Casimir bounds for Fe₉Mn₂ as an 11-site fragment of the face-centred cubic lattice

Sites 1, 2, 4…10 are Fe³⁺ (s = 5/2); sites 3, 11 are Mn³⁺ (s = 2). H = Σ J Sᵢ·Sⱼ over 21 bonds (model values, cm⁻¹):
J = 40 on 1–2, 1–4, 1–5, 1–6, 2–5, 2–6, 4–5, 4–7, 4–8, 5–6, 5–8, 7–8, 7–9, 7–10, 8–9, 8–10, 9–10
J = 10 on 2–3, 3–6, 9–11, 10–11
Bound E₀, the lowest of its 2.5×10⁸ energies, by splitting H into solvable pieces.

Bounds are rounded outwards (lower ones down, upper ones up). Gaps, the slack and its shares come from the printed numbers.

If H is a sum of pieces, E₀ is at least the sum of their lowest eigenvalues. S(A) sums the spins on the sites A, so S(A)² = Σ s(s+1) + 2Σ Sᵢ·Sⱼ. Two such spins of sizes a and b, coupled to c (written a ⊗ b → c), have S(A)·S(B) = [c(c+1) − a(a+1) − b(b+1)]/2. Images are under the 8 symmetries generated by (9 10), (2 6) and (1 7)(2 9)(3 11)(5 8)(6 10).

Minimizing each bond, E₀ ≥ −17×40×(5/2)×(5/2 + 1) − 4×10×2×(5/2 + 1) = −6230. That would need S₅·S(1,2,4,6,8) = −5×8.75 = −43.75, below its minimum −33.75.

A star is a site with some of its neighbours. A linear program shares the couplings among stars:
  20 S₅·S(1,2,4,6,8) ≥ −20×(5/2)×(25/2 + 1) = −675; likewise S₈·S(4,5,7,9,10)
  20 S₁·S(2,4,5,6) ≥ −20×(5/2)×(10 + 1) = −550; likewise S₇·S(4,8,9,10)
  10 S₂·S(1,3,5,6) ≥ −10×(5/2)×(19/2 + 1) = −262.5; likewise S₆·S(1,2,3,5), S₉·S(7,8,10,11) and S₁₀·S(7,8,9,11)
  20 S₄·S(1,5,7,8) ≥ −20×(5/2)×(10 + 1) = −550
  10 S₂·S(1,5,6) ≥ −10×(5/2)×(15/2 + 1) = −212.5; likewise S₆·S(1,2,5), S₉·S(7,8,10) and S₁₀·S(7,8,9)
Pairs in several pieces get their full J: 20 + 2×10 = 40 on 1–2, 2–5; 2×20 = 40 on 1–4, 1–5, 4–5, 5–8; 4×10 = 40 on 2–6 (and pairs equivalent by symmetry). So E₀ ≥ −2×675 − 2×550 − 4×262.5 − 550 − 4×212.5 = −4900. No weights do better: ⟨Sᵢ·Sⱼ⟩ = −6.875 on 1–2, 1–6, 2–6, 7–9, 7–10, 9–10; −7.5 on 1–4, 2–5, 4–7, 5–6, 8–9, 8–10; −6.25 on 1–5, 4–5, 4–8, 5–8, 7–8; −5 on 2–3, 3–6, 9–11, 10–11 obeys all such inequalities at this energy. But it makes S(1,2,5,6)² = 35 + 2×(−3×6.875 − 6.25 − 2×7.5) = −48.75, below its minimum 0.

Adding triangles and tetrahedra:
  20 S(1,2,5,6)² ≥ 0; likewise S(7,8,9,10)²
  10 S₃·S(2,6) ≥ −10×2×(5 + 1) = −120; likewise S₁₁·S(9,10)
  40 S₄·S(1,7) ≥ −40×(5/2)×(5 + 1) = −600
  20 S(4,5,8)² ≥ 20×(1/2)×(3/2) = 15
Subtract the squares' s(s+1) terms, 220×8.75 = 1925. So E₀ ≥ −2×120 − 600 + 15 − 1925 = −2750. Bicliques such as S(1,5)·S(2,4,6) gain nothing.

S(A)², S(B)² and S(A)·S(B) commute, so mixed pieces are solvable too, bonded or not:
  11.1 S₅·S(1,2,4,6,8) + 2.5 S(1,2,4,6,8)² is least at 5/2 ⊗ 11/2 → 3: 11.1×(−16.25) + 2.5×35.75 = −91 [2 images]
  18.9 S₁·S(2,4,5,6) + 3.85 S(2,4,5,6)² is least at 5/2 ⊗ 6 → 7/2: 18.9×(−17.5) + 3.85×42 = −169.05 [2 images]
  10 S(1,3)·S(2,5,6) + 7.85 S(2,5,6)² is least at 9/2 ⊗ 7/2 → 1: 10×(−19.25) + 7.85×15.75 = −68.8625 [2 images]
  21.1 S₄·S(1,5,7,8) + 3.3 S(1,5,7,8)² is least at 5/2 ⊗ 7 → 9/2: 21.1×(−20) + 3.3×56 = −237.2
  −5 S(4,5)·S(7,9,10) + 1.4 S(4,5)² + 3.05 S(7,9,10)² is least at 0 ⊗ 1/2 → 1/2: −5×0 + 1.4×0 + 3.05×0.75 = 2.2875 [2 images]
  −6.6 S(1,7)·S(5,8) − 3.3 S(1,7)² + 5.6 S(5,8)² is least at 5 ⊗ 2 → 7: −6.6×10 − 3.3×30 + 5.6×6 = −131.4
  −7.7 S₄·S(2,5,6) + 2.75 S(2,5,6)² is least at 5/2 ⊗ 7/2 → 6: −7.7×8.75 + 2.75×15.75 = −24.0625 [2 images]
  −10 S₃·S₅ ≥ −10×2×(5/2) = −50; likewise S₈·S₁₁
Pairs in several pieces get their full J: 18.9 + 10 + 6.1 + 5 = 40 on 1–2; 21.1 + 18.9 + 5 − 5 = 40 on 1–4; 18.9 + 11.1 + 10 + 6.6 − 6.6 = 40 on 1–5; 6.6 − 6.6 = 0 on 1–7; 6.6 + 5 − 5 − 6.6 = 0 on 1–8; 7.7 + 5 − 5 − 7.7 = 0 on 2–4; 15.7 + 11.1 + 7.7 + 5.5 = 40 on 2–5; 15.7 + 7.7 + 6.1 + 5.5 + 5 = 40 on 2–6; 5 − 5 = 0 on 2–8; 10 − 10 = 0 on 3–5; 21.1 + 11.1 + 7.7 + 5 + 2.8 − 7.7 = 40 on 4–5; 11.2 + 2×11.1 + 6.6 = 40 on 5–8 (and pairs equivalent by symmetry). Subtract the squares' s(s+1) terms, 161.1×8.75 = 1409.625. So E₀ ≥ −2×91 − 2×169.05 − 2×68.8625 − 237.2 + 2×2.2875 − 131.4 − 2×24.0625 − 2×50 − 1409.625 = −2579.6.

Any state's mean energy bounds E₀ from above. A collinear state with 2, 4, 6, 9, 10 down frustrates 1–5, 2–6, 5–8, 7–8, 9–10 and gives −12×250 − 4×50 + 5×250 = −1950. In a coupled state Sᵢ acts as gᵢS(A) (projection theorem), with g = 1 at first. Joining A to B adds the energy K times the product S(A)·S(B), where K = Σ J gᵢgⱼ over the bonds between them:
  Align S(1,3,5) to 7: g = 2/7 for s = 2 and 5/14 for s = 5/2, inner bonds 40×6.25 = 250.
  Align S(2,6) to 5: g = 1/2, inner bonds 40×6.25 = 250.
  Align S(7,8,11) to 7: g = 2/7 for s = 2 and 5/14 for s = 5/2, inner bonds 40×6.25 = 250.
  Align S(9,10) to 5: g = 1/2, inner bonds 40×6.25 = 250.
  S(1,3,5) with S(2,6), 7 ⊗ 5 → 2: product (6 − 56 − 30)/2 = −40, K = 4×40×(5/14)×(1/2) + 2×10×(2/7)×(1/2) = 220/7, energy −8800/7; g scales by (56 − 40)/6 = 8/3 and −5/3.
  S(7,8,11) with S(9,10), 7 ⊗ 5 → 2: product (6 − 56 − 30)/2 = −40, K = 4×40×(5/14)×(1/2) + 2×10×(2/7)×(1/2) = 220/7, energy −8800/7; g scales by (56 − 40)/6 = 8/3 and −5/3.
  S(1,2,3,5,6) with S(7…11), 2 ⊗ 2 → 4: product (20 − 6 − 6)/2 = 4, K = 40×(20/21)×(20/21) = 16000/441, energy 64000/441; g scales by 1/2 and 1/2.
  S(1,2,3,5…11) with S₄, 4 ⊗ 5/2 → 3/2: product (3.75 − 20 − 8.75)/2 = −12.5, K = 4×40×(10/21) = 1600/21, energy −20000/21.
So E₀ ≤ 4×250 − 2×8800/7 + 64000/441 − 20000/21 < −2321.5, with S = 3/2.

method | certified E₀ | relative gap to −2438.9
21 bonds | ≥ −6230.0 | 155%
+ 131 stars | ≥ −4900.0 | 101%
+ 15 triangles and tetrahedra | ≥ −2750.0 | 13%
+ 20 bicliques | ≥ −2750.0 | 13%
14 pieces as above | ≥ −2579.6 | 5.8%
best mixed pieces found on pairs, ≤ 6 connected sites, stars or bicliques (0.3 s) | ≥ −2569.6 | 5.4%
SDP, ⟨O†O⟩ ≥ 0 for O linear in the spins (21 moments, <0.1 s) | ≥ −2896.5 | 19%
SDP, O quadratic (442 moments, 0.3 s) | ≥ −2462.4 | 0.96%
collinear | ≤ −1950.0 | 20%
coupled | ≤ −2321.5 | 4.8%
matrix-product state (80 multiplets kept, S = 1/2, 3 s) | ≤ −2438.9 | 0

Uncertified ⟨Sᵢ·Sⱼ⟩, averaged over images, in the matrix-product state (coupled state in brackets): −6.54 (−7.14) on 1–2, −6.79 (−5.95) on 1–4, 4.40 (6.25) on 1–5, −5.61 (−5.71) on 2–3, −6.65 (−7.14) on 2–5, 6.25 (6.25) on 2–6, −4.00 (−5.95) on 4–5, −2.32 (3.63) on 5–8. The last split's slack, −2438.9 + 2579.6 = 140.7, divides among its pieces by how far their means in that state (from unrounded correlations) exceed their minima:
piece | mean | minimum | share with images
−5 S(4,5)·S(7,9,10) + 1.4 S(4,5)² + 3.05 S(7,9,10)² | 24 | 2.2875 | 31%
−7.7 S₄·S(2,5,6) + 2.75 S(2,5,6)² | −15.3 | −24.0625 | 12%
10 S(1,3)·S(2,5,6) + 7.85 S(2,5,6)² | −60.2 | −68.8625 | 12%
−6.6 S(1,7)·S(5,8) − 3.3 S(1,7)² + 5.6 S(5,8)² | −115.3 | −131.4 | 11%
−10 S₃·S₅ | −43.5 | −50 | 9%
21.1 S₄·S(1,5,7,8) + 3.3 S(1,5,7,8)² | −225.4 | −237.2 | 8%
18.9 S₁·S(2,4,5,6) + 3.85 S(2,4,5,6)² | −163.2 | −169.05 | 8%
11.1 S₅·S(1,2,4,6,8) + 2.5 S(1,2,4,6,8)² | −86.1 | −91 | 7%
Rounding makes the shares total 98%.